Bounds on the spread of a 4b₂ hole in H₂CGeH₂

H₂CGeH₂ has the twofold axis z pointing from C to Ge, and its two ends twisted by τ from the planar (yz) form. It has C–H = 1.09 Å, C–Ge = 1.78 Å, Ge–H′ = 1.53 Å, ∠HCGe = 122°, ∠H′GeC = 122° and τ = 0°. Ĥ is the Coulomb Hamiltonian of 8 electrons (34 more are frozen) in 9 orbitals: 4b₂² 11a₁² 5b₂² 4b₁² of Hartree–Fock (RHF) in cc-pVDZ, and the lowest 5 of the 6 virtual combinations closest to the STO-3G space. Its rounded integrals define a finite-basis problem, not the continuum one. Energies are in eV, with totals counted from E(RHF) = −2115.456 Eh. The Fock levels are 4b₂ −15.59 (47% on C), 11a₁ −13.15 (40% on C), 5b₂ −13.04 (57% on H′), 4b₁ −8.23 (57% on C), 5b₁ 5.27 (57% on Ge), 12a₁ 8.31 (46% on H′), 6b₂ 12.10 (51% on Ge), 13a₁ 14.46 (51% on Ge) and 14a₁ 18.24 (46% on C). Percentages are uncertified weights of orbitals on sets of like atoms and, below, of vectors in excitations i → a of the RHF determinant (only the largest are listed).

ψ is the lowest of 1408 ¹A₁ states (in C₂v). An electron is suddenly removed from 4b₂. Bound the probability F(t) that the ion is left less than t above ψ, from k Lanczos steps on the normalized hole state. Their diagonal and off-diagonal elements a_k and b_k are fixed by its first 2k energy moments (ψ comes from an untimed, verified diagonalization). Bounds are rounded outwards. Widths are taken from the printed bounds; other table entries, intermediate steps and diagnostics use unrounded values.

The 4b₂ spin orbital has occupation 0.9968, and its hole spreads over 1528 ²B₂ states with mean a₁ = 15.785, against Koopmans' 15.59. The variance, b₁² = 4.636², is 33% 4b₂ 4b₁ → 5b₁, 14% 4b₂ 11a₁ → 12a₁ and 14% 4b₂ 11a₁ → 14a₁. By Cantelli, F(8) ≤ 4.636²/(4.636² + 7.785²) ≈ 0.262 and F(32) ≥ 16.215²/(4.636² + 16.215²) ≈ 0.924.

With a₂ = 32.561 and b₂ = 8.757, the orthonormal polynomials at t = 20 are p₁ = 4.215/4.636 = 0.9092 and p₂ = (−12.561×0.9092 − 4.636)/8.757 = −1.8336. So a line at 20 can hold at most 1/(1 + 0.9092² + 1.8336²) ≈ 0.193. It does so when the Lanczos matrix is extended to 3×3 with the diagonal element 20 − 8.757×0.9092/(−1.8336) ≈ 24.3, which gives the rounded weights 0.7784 at 13.9, 0.1927 at 20 and 0.0288 at 38.8. By the Chebyshev–Markov–Stieltjes inequalities, its weight below t, without and with that line, encloses the true one: F(20) is in [0.778, 0.972]. No gap is needed.

The chain goes on with (a, b) = (39.6, 15.1), (49.3, 18.3), …, and 32 steps take 75 ms. The table bounds F(t), and its last row the most that any cell of a fine partition of the energy axis can hold:
t | k = 1 | k = 2 | k = 4 | k = 8 | k = 16 | k = 32
8 | [0, 0.262] | [0, 0.048] | [0, 0.004] | [0, 0.001] | [0, 0.001] | [0, 0.001]
12 | [0, 0.601] | [0, 0.279] | [0, 0.059] | [0, 0.008] | [0, 0.002] | [0, 0.001]
14 | [0, 0.872] | [0, 0.814] | [0, 0.730] | [0, 0.573] | [0.010, 0.187] | [0.014, 0.015]
16 | [0.002, 1] | [0.238, 0.963] | [0.649, 0.921] | [0.795, 0.890] | [0.864, 0.874] | [0.867, 0.868]
18 | [0.185, 1] | [0.631, 0.968] | [0.811, 0.931] | [0.842, 0.909] | [0.868, 0.878] | [0.873, 0.874]
20 | [0.452, 1] | [0.778, 0.972] | [0.851, 0.945] | [0.858, 0.934] | [0.870, 0.898] | [0.873, 0.874]
24 | [0.758, 1] | [0.872, 0.982] | [0.882, 0.975] | [0.899, 0.966] | [0.934, 0.954] | [0.947, 0.950]
32 | [0.924, 1] | [0.927, 1] | [0.947, 0.995] | [0.954, 0.990] | [0.962, 0.985] | [0.972, 0.982]
any one line | ≤ 1 | ≤ 0.95 | ≤ 0.91 | ≤ 0.87 | ≤ 0.86 | ≤ 0.86

Diagonalization (uncertified) finds the main lines 0.014 at 12.56 (89% 5b₂ hole), 0.85 at 14.27 (84% 4b₂ hole), 0.030 at 20.82 (75% 5b₂ 4b₁ → 5b₁) and 0.042 at 22.10 (56% 4b₂ 4b₁ → 5b₁). By k = 32, at least 14% of the 4b₂ hole is provably outside its strongest line.

For each hole, the same bounds on F at a window's two ends bound the weight in it:
hole | occupation | a₁ | b₁ | k | heaviest Ritz line | window | weight in it
4b₂ | 0.997 | 15.78 | 4.64 | 32 | 0.853 at 14.27 | 12 to 16 | [0.867, 0.868]
11a₁ | 0.988 | 13.55 | 3.03 | 32 | 0.963 at 13.00 | 11 to 15 | [0.962, 0.964]
5b₂ | 0.990 | 13.23 | 3.20 | 32 | 0.937 at 12.56 | 11 to 15 | [0.954, 0.955]
4b₁ | 0.963 | 8.95 | 3.04 | 32 | 0.953 at 8.38 | 6 to 10 | [0.952, 0.953]